Is the CCSD density matrix that of any state? BCN with B–C at 1.9 Å, (6e, 6o)

The model geometry is linear, with these bond lengths in Å: B–C 1.58; C–N 1.16. From there B–C is set to 1.9 Å, the pieces moving rigidly. H is the Coulomb Hamiltonian of 6 electrons in the 6 natural orbitals of a ¹A₁ CASSCF/cc-pVDZ solution, with 6 inner orbitals (5 a₁, 1 b₂) kept full. This finite model is defined by its integrals in double precision, and its lower bounds say nothing about the continuum.

Orbitals (C2v labels; main atomic weights):
1 (b₁): π(C–N); N 2p 52%, C 2p 46%
2 (a₁): σ(B–C); C 2p 35%, C 2s 27%, B 2p 23%
3 (a₁): σ on B; B 2s 79%, B 2p 19%
4 (b₂), 5 (b₁): B 2pπ
6 (a₁): σ*(B–C); B 2p 54%, C 2s 19%

The determinant Φ with occupations |222000⟩ lies at −116.8591 hartree. E is H's lowest singlet eigenvalue, in millihartree (mEh) from there, and −E will be called the correlation energy. Which positivity conditions do the CCSD moments break, and does that take the CCSD energy below E?

Energy bounds are rounded outwards (lower ones down, upper ones up), and the Hartree–Fock, MP2, CCSD and CCSD(T) energies towards E. The bounds' gaps, and the percentages that follow, come from the printed numbers.

⟨H⟩ is linear in the one- and two-electron density matrices (the moments), so its minimum under conditions that every state obeys is a lower bound, here certified in interval arithmetic. The minimizing moments are called the optimum. With annihilators a, occupations n = a†a and their total N, ⟨B†B⟩ ≥ 0 for any linear combination B of monomials aa (D), a†a† (Q) or a†a (G). For aaa (T1) or a†aa (T2), the three-electron terms cancel in ⟨B†B + BB†⟩ ≥ 0. The moments are spin-invariant, and obey the sum rules ⟨X(N − 6)⟩ = ⟨XS_z⟩ = 0 for X = 1 or a†a.

Full CI (56 ¹A₁ functions) gives a state Ψ with the leading weights |222000⟩ 0.913, |220200⟩ 0.036, |220020⟩ 0.036, |202002⟩ 0.0097, |211002⟩ 0.0016, |220002⟩ 0.0012. Ψ proves E ≤ −59.752 and is numerically exact, so a lower bound's gap to that is its own slack. MP2, CCSD (iterated from the CISD amplitudes) and CCSD(T) are floating-point values for the same H, on the restricted Hartree–Fock solution that Φ relaxes to. Its HOMO–LUMO gap is 0.53 hartree. In mEh from Φ, it lies at −0.151, MP2 at −31.117, CCSD at −59.558 and CCSD(T) at −59.669.

The CCSD moments are symmetrized matrix elements between its left (Λ) and right states. They obey the sum rules and give its energy, but since the two states differ, squares need not be positive. Like the optima, they are uncertified. In this selection, n with no arrow counts both spins.
rounded mean of | Ψ | CCSD | DQG+T1+T2 | DQG
n₁ | 1.999 | 1.999 | 1.999 | 1.997
n₂ | 1.976 | 1.976 | 1.976 | 1.970
n₃ | 1.849 | 1.851 | 1.849 | 1.845
n₄, n₅ | 0.074 | 0.073 | 0.074 | 0.078
n₆ | 0.028 | 0.027 | 0.028 | 0.031
a†₄↑a†₄↓a₃↓a₃↑ | −0.184 | −0.183 | −0.184 | −0.187
a†₅↑a†₅↓a₃↓a₃↑ | −0.183 | −0.182 | −0.183 | −0.186
a†₆↑a†₆↓a₂↓a₂↑ | −0.102 | −0.102 | −0.102 | −0.107

An eigenvalue is the least value of a condition's mean square over B with coefficients of norm 1. For the CCSD moments:
condition | eigenvalue | its operator B
D | −0.00008 | 0.70 a₆↓a₆↑ − 0.55 a₄↓a₄↑ − 0.41 a₅↓a₅↑ − 0.17 a₃↓a₃↑ + …
Q | −0.00011 | 0.86 a†₂↑a†₂↓ + 0.36 a†₂↑a†₃↓ − 0.36 a†₂↓a†₃↑ + …
G | −0.00008 | 0.58 a†₂↑a₆↑ − 0.58 a†₂↓a₆↓ + 0.41 a†₃↑a₆↑ − 0.41 a†₃↓a₆↓ + …
T1 | −0.00006 | 0.75 a₆↓a₆↑a₁↑ − 0.63 a₅↓a₅↑a₁↑ − 0.15 a₄↓a₄↑a₁↑ − 0.13 a₃↓a₃↑a₁↑ + …
T2 | −0.00038 | 0.37 n₃↓a₃↑ + 0.36 n₆↑a₂↑ + 0.31 n₆↓a₂↑ − 0.28 n₄↑a₃↑ − 0.28 n₄↓a₃↑ + …

CCSD violates Q, for example on orbitals 2 [σ(B–C)], 3 [σ on B] and 6 [σ*(B–C)]. Take B₁ = a†₆↑a†₆↓, B₂ = a†₃↑a†₃↓ and B₃ = a†₂↑a†₂↓.
rounded mean of | Ψ | CCSD
B₁†B₁ = (1−n₆↑)(1−n₆↓) = 1 − n₆↑ − n₆↓ + n₆↑n₆↓ | 0.98575 | 0.98600
B₂†B₂ = (1−n₃↑)(1−n₃↓) = 1 − n₃↑ − n₃↓ + n₃↑n₃↓ | 0.07432 | 0.07351
B₃†B₃ = (1−n₂↑)(1−n₂↓) = 1 − n₂↑ − n₂↓ + n₂↑n₂↓ | 0.01065 | 0.01053
B₁†B₂ = a₆↓a₆↑a†₃↑a†₃↓ = a†₃↑a†₃↓a₆↓a₆↑ | −0.03261 | −0.03251
B₁†B₃ = a₆↓a₆↑a†₂↑a†₂↓ = a†₂↑a†₂↓a₆↓a₆↑ | −0.10171 | −0.10174
B₂†B₃ = a₃↓a₃↑a†₂↑a†₂↓ = a†₂↑a†₂↓a₃↓a₃↑ | 0.00496 | 0.00558
For B = 3B₁ − B₂ + 29B₃, the last column gives ⟨B†B⟩ = 9×0.98600 + 0.07351 + 841×0.01053 + 6×0.03251 − 174×0.10174 − 58×0.00558 = −0.02810, against 0.11316 in Ψ.

CCSD violates G, for example on orbitals 2 [σ(B–C)], 3 [σ on B] and 6 [σ*(B–C)]. Take B₁ = a†₆↑a₂↓, B₂ = a†₂↑a₆↓ and B₃ = a†₃↑a₆↓.
rounded mean of | Ψ | CCSD
B₁†B₁ = n₂↓(1−n₆↑) = n₂↓ − n₂↓n₆↑ | 0.98557 | 0.98574
B₂†B₂ = (1−n₂↑)n₆↓ = n₆↓ − n₂↑n₆↓ | 0.01140 | 0.01131
B₃†B₃ = (1−n₃↑)n₆↓ = n₆↓ − n₃↑n₆↓ | 0.00284 | 0.00199
B₁†B₂ = a†₂↓a₆↑a†₂↑a₆↓ = −a†₂↑a†₂↓a₆↓a₆↑ | 0.10171 | 0.10174
B₁†B₃ = a†₂↓a₆↑a†₃↑a₆↓ = a†₂↓a†₃↑a₆↓a₆↑ | −0.02780 | −0.02794
B₂†B₃ = −n₆↓a†₃↑a₂↑ | −0.00382 | −0.00395
For B = B₁ − 12B₂ − 10B₃, the last column gives ⟨B†B⟩ = 0.98574 + 144×0.01131 + 100×0.00199 − 24×0.10174 + 20×0.02794 − 240×0.00395 = −0.01758, against 0.10933 in Ψ.

CCSD violates T1, for example on orbitals 2 [σ(B–C)], 3 [σ on B] and 4, 5 [B 2pπ]. Take B₁ = a₅↓a₅↑a₄↑, B₂ = a₄↑a₂↓a₂↑, B₃ = a₄↑a₃↓a₃↑ and B₄ = a₄↑a₃↓a₂↑ (braces are anticommutators).
rounded mean of | Ψ | CCSD
{B₁†, B₁} = n₄↑n₅↑n₅↓ + (1−n₄↑)(1−n₅↑)(1−n₅↓) = 1 − n₄↑ − n₅↑ − n₅↓ + n₄↑n₅↑ + n₄↑n₅↓ + n₅↑n₅↓ | 0.925484 | 0.926366
{B₂†, B₂} = n₂↑n₂↓n₄↑ + (1−n₂↑)(1−n₂↓)(1−n₄↑) | 0.046541 | 0.046907
{B₃†, B₃} = n₃↑n₃↓n₄↑ + (1−n₃↑)(1−n₃↓)(1−n₄↑) | 0.037509 | 0.037137
{B₄†, B₄} = n₂↑n₃↓n₄↑ + (1−n₂↑)(1−n₃↓)(1−n₄↑) | 0.001477 | 0.001101
{B₁†, B₂} = [n₄↑ + (1−n₄↑)]a†₅↑a†₅↓a₂↓a₂↑ = a†₅↑a†₅↓a₂↓a₂↑ | −0.005198 | −0.005874
{B₁†, B₃} = [n₄↑ + (1−n₄↑)]a†₅↑a†₅↓a₃↓a₃↑ = a†₅↑a†₅↓a₃↓a₃↑ | −0.183090 | −0.182284
{B₁†, B₄} = [n₄↑ + (1−n₄↑)]a†₅↑a†₅↓a₃↓a₂↑ = a†₅↑a†₅↓a₃↓a₂↑ | −0.010376 | −0.011240
{B₂†, B₃} = [n₄↑ + (1−n₄↑)]a†₂↑a†₂↓a₃↓a₃↑ = a†₂↑a†₂↓a₃↓a₃↑ | 0.004956 | 0.005582
{B₂†, B₄} = [n₂↑n₄↑ − (1−n₂↑)(1−n₄↑)]a†₂↓a₃↓ = −(1 − n₂↑ − n₄↑)a†₂↓a₃↓ | −0.004723 | −0.005078
{B₃†, B₄} = [n₃↓n₄↑ − (1−n₃↓)(1−n₄↑)]a†₃↑a₂↑ = −(1 − n₃↓ − n₄↑)a†₃↑a₂↑ | 0.000924 | 0.001129
For B = 3B₁ + B₂ + 14B₃ + 20B₄, the last column gives ⟨B†B + BB†⟩ = 9×0.926366 + 0.046907 + 196×0.037137 + 400×0.001101 − 6×0.005874 − 84×0.182284 − 120×0.011240 + 28×0.005582 − 40×0.005078 + 560×0.001129 = −0.007031, against 0.129881 in Ψ.

CCSD violates T2, for example on orbitals 1 [π(C–N)], 2 [σ(B–C)], 3 [σ on B], 5 [B 2pπ] and 6 [σ*(B–C)]. Take B₁ = a†₆↓a₂↑a₁↑, B₂ = a†₂↓a₆↑a₁↑, B₃ = a†₃↓a₆↑a₁↑ and B₄ = a†₂↓a₅↑a₂↑, with {B₃†, B₄} = 0.
rounded mean of | Ψ | CCSD
{B₁†, B₁} = n₁↑n₂↑(1−n₆↓) + (1−n₁↑)(1−n₂↑)n₆↓ = n₆↓ + n₁↑n₂↑ − n₁↑n₆↓ − n₂↑n₆↓ | 0.985524 | 0.985686
{B₂†, B₂} = n₁↑(1−n₂↓)n₆↑ + (1−n₁↑)n₂↓(1−n₆↑) | 0.011431 | 0.011350
{B₃†, B₃} = n₁↑(1−n₃↓)n₆↑ + (1−n₁↑)n₃↓(1−n₆↑) | 0.003034 | 0.002169
{B₄†, B₄} = n₂↑(1−n₂↓)n₅↑ + (1−n₂↑)n₂↓(1−n₅↑) | 0.001423 | 0.001428
{B₁†, B₂} = −[n₁↑ + (1−n₁↑)]a†₂↑a†₂↓a₆↓a₆↑ = −a†₂↑a†₂↓a₆↓a₆↑ | 0.101707 | 0.101735
{B₁†, B₃} = −[n₁↑ + (1−n₁↑)]a†₂↑a†₃↓a₆↓a₆↑ = −a†₂↑a†₃↓a₆↓a₆↑ | −0.027795 | −0.027940
{B₁†, B₄} = [n₂↑ + (1−n₂↑)]a†₁↑a†₂↓a₆↓a₅↑ = a†₁↑a†₂↓a₆↓a₅↑ | 0.013337 | 0.012455
{B₂†, B₃} = −[n₁↑n₆↑ − (1−n₁↑)(1−n₆↑)]a†₃↓a₂↓ = (1 − n₁↑ − n₆↑)a†₃↓a₂↓ | −0.003742 | −0.003889
{B₂†, B₄} = [(1−n₂↓) + n₂↓]a†₁↑a†₆↑a₅↑a₂↑ = a†₁↑a†₆↑a₅↑a₂↑ | 0.001602 | 0.001500
For B = B₁ − 13B₂ − 10B₃ + 5B₄, the last column gives ⟨B†B + BB†⟩ = 0.985686 + 169×0.011350 + 100×0.002169 + 25×0.001428 − 26×0.101735 + 20×0.027940 + 10×0.012455 − 260×0.003889 − 130×0.001500 = −0.011464, against 0.120046 in Ψ.

The lower bounds L are:
conditions | L | gap over −E | seconds
DQ | −94.401 | 58% | 0.03
DQG | −62.347 | 4.3% | 0.04
DQG+T1 | −60.351 | 1.0% | 0.07
DQG+T1+T2 | −59.765 | 0.022% | 0.3
Each comes with an identity ⟨H⟩ − L = a sum of squares, which holds for any moments that obey the sum rules. Split by condition, the certificates found give, in mEh:
certificate | moments | D | Q | G | T1 | T2 | rounding | ⟨H⟩ − L
DQ | Ψ | 16.835 | 17.813 | – | – | – | 0.001 | 34.649
DQ | CCSD | 16.841 | 18.002 | – | – | – | 0.000 | 34.843
DQG | Ψ | 0.554 | 0.525 | 1.515 | – | – | 0.001 | 2.595
DQG | CCSD | 0.544 | 0.637 | 1.608 | – | – | 0.000 | 2.789
DQG+T1 | Ψ | 0.012 | 0.099 | 0.194 | 0.293 | – | 0.001 | 0.599
DQG+T1 | CCSD | 0.014 | 0.211 | 0.277 | 0.291 | – | 0.000 | 0.793
DQG+T1+T2 | Ψ | 0.002 | 0.000 | 0.000 | 0.001 | 0.009 | 0.001 | 0.013
DQG+T1+T2 | CCSD | 0.015 | 0.010 | 0.000 | 0.007 | 0.175 | 0.000 | 0.207

CCSD is at least 0.194 mEh above E (about 0.32% of −E), although no state has its moments. CCSD(T) is at least 0.083 mEh above E (about 0.14% of −E). MP2 is at least 28.635 mEh above E (about 48% of −E).